3 bosons with Coulomb and harmonic forces in 3D

In the 3D continuum (ħ = 1), 3 bosons have H = Σ pᵢ²/2 + Σ (−1/rᵢⱼ + rᵢⱼ²/10), with 3 pairs. Bound the lowest energy E at zero total momentum.

Final and intermediate bounds are rounded outwards (lower ones down, upper ones up), with their coefficients rounded in the safe direction. Gaps come from the printed numbers.

1. Hall and Post's identity. At zero total momentum Σ pᵢ² = Σ (pᵢ − pⱼ)²/3, so H is 2/3 of a sum over pairs of h = −∇² − 3/(2r) + 0.15r².

2. A Coulomb envelope. Positive powers of r are convex in 1/r, so they lie above their tangents, and −∇² − g/r ≥ −g²/(2ℓ + 2)² at angular momentum ℓ.
Touching at r = 1, h ≥ −∇² + 0.45 − 1.8/r ≥ 0.45 − 1.8²/4 = −0.36.
So E ≥ 2(−0.36) = −0.72.

3. Local energies. If φu > 0 and Q = r(h − ε)(φu)/φ ≥ 0, then h ≥ ε at that angular momentum, by Barta's inequality. The polynomial u is the series solution of Q = 0, cut off and rounded down.
ε = −0.17, φ = exp(−0.84r − 0.096r²): Q = −ru″ − (2 − 1.68r − 0.384r²)u′ + (0.18 + 0.0404r − 0.32256r² + 0.113136r³)u.
Then u = 1 + 0.09r gives Q ≥ 0.207r − 0.285r² + 0.0841r³ + 0.0101r⁴ ≥ r(r − 1.361)²(0.11159 + 0.0101r), term by term.
ε = −0.137, φ = exp(−1.2r − 0.096r²): Q = −ru″ − (2 − 2.4r − 0.384r²)u′ + (0.9 − 0.727r − 0.4608r² + 0.113136r³)u.
Then u = 1 + 0.45r + 0.126r² gives Q ≥ 0.002r + 0.1030r² − 0.08906r³ − 0.007150r⁴ + 0.01425r⁵ ≥ r²(r − 1.621)²(0.039048 + 0.01425r), term by term.
ε = −0.128, φ = exp(−1.4r − 0.096r²): Q = −ru″ − (2 − 2.8r − 0.384r²)u′ + (1.3 − 1.256r − 0.5376r² + 0.113136r³)u.
Then u = 1 + 0.65r + 0.2348r² + 0.04297r³ gives Q ≥ 0.0002r + 0.00008r² + 0.065922r³ − 0.057159r⁴ + 0.0034636r⁵ + 0.0048614r⁶ ≥ r³(r − 1.76)²(0.02057 + 0.0048614r), term by term.
ε = −0.122, φ = exp(−1.6r − 0.096r²): Q = −ru″ − (2 − 3.2r − 0.384r²)u′ + (1.7 − 1.862r − 0.6144r² + 0.113136r³)u.
Then u = 1 + 0.85r + 0.3838r² + 0.1031r³ + 0.01680r⁴ gives Q ≥ 0.0002r + 0.00088r² + 0.0000488r³ + 0.030757r⁴ − 0.025400r⁵ + 0.0013424r⁶ + 0.0019006r⁷ ≥ r⁴(r − 1.89)²(0.008526 + 0.0019006r), term by term.
The first polynomial gives E ≥ 2(−0.17) = −0.34, and the last E ≥ 2(−0.122) = −0.244.

4. A trial state. With all 3 in exp(−r²/2), the relative motion has the oscillator energy 3, half of it kinetic, and Σ⟨1/rᵢⱼ⟩ = 3·√(2/π) ≥ 2.3936 and Σ⟨rᵢⱼ²⟩ = 3·3 = 9.

5. The upper bound. Stretching that state by t gives ⟨H⟩ ≤ 3/(2t²) − 2.3936/t + 0.9t². At t = 0.85, E ≤ −0.089.

Result: −0.244 ≤ E ≤ −0.089. Relative to the trial state's kinetic energy, (3/2)/0.85² ≈ 2.08, the gaps are 30.3% (Coulomb envelope), 12.1% (first polynomial) and 7.5% (last polynomial). The pair's numerical solution, which guided each ε, would give −0.233 (uncertified).

Second case. 3 bosons have H = Σ pᵢ²/2 + Σ (−1/rᵢⱼ + rᵢⱼ²/2), with 3 pairs.

1. Hall and Post's identity. At zero total momentum Σ pᵢ² = Σ (pᵢ − pⱼ)²/3, so H is 2/3 of a sum over pairs of h = −∇² − 3/(2r) + 3r²/4.

2. A Coulomb envelope.
Touching at r = 0.8, h ≥ −∇² + 1.44 − 2.268/r ≥ 1.44 − 2.268²/4 ≥ 0.1540.
So E ≥ 2·0.1540 = 0.308.

3. Local energies.
ε = 0.66, φ = exp(−1.2r − 0.21r²): Q = −ru″ − (2 − 2.4r − 0.84r²)u′ + (0.9 − 0.84r − 1.008r² + 0.5736r³)u.
Then u = 1 + 0.45r gives Q ≥ 0.645r − 1.01r² + 0.12r³ + 0.258r⁴ ≥ r(r − 1.00)²(0.636 + 0.258r), term by term.
ε = 0.75, φ = exp(−1.2r − 0.34r²): Q = −ru″ − (2 − 2.4r − 1.36r²)u′ + (0.9 − 0.15r − 1.632r² + 0.2876r³)u.
Then u = 1 + 0.45r + 0.222r² gives Q ≥ 0.003r + 0.1779r² + 0.1237r³ − 0.2329r⁴ + 0.06384r⁵ ≥ r²(r − 2.13)²(0.03905 + 0.06384r), term by term.
ε = 0.800, φ = exp(−1.2r − 0.34r²): Q = −ru″ − (2 − 2.4r − 1.36r²)u′ + (0.9 − 0.2r − 1.632r² + 0.2876r³)u.
Then u = 1 + 0.45r + 0.214r² + 0.00915r³ gives Q ≥ 0.001r + 0.1665r³ − 0.1844r⁴ + 0.04661r⁵ + 0.002631r⁶ ≥ r³(r − 1.726)²(0.055692 + 0.002631r), term by term.
The first polynomial gives E ≥ 2·0.66 = 1.32, and the last E ≥ 2·0.800 = 1.6.

4. A trial state. As in the last case.

5. The upper bound. Stretching that state by t gives ⟨H⟩ ≤ 3/(2t²) − 2.3936/t + 9t²/2. At t = 0.64, E ≤ 1.766.

Result: 1.6 ≤ E ≤ 1.766. Relative to the trial state's kinetic energy, (3/2)/0.64² ≈ 3.66, the gaps are 39.8% (Coulomb envelope), 12.2% (first polynomial) and 4.5% (last polynomial). The pair's numerical solution would give 1.631 (uncertified).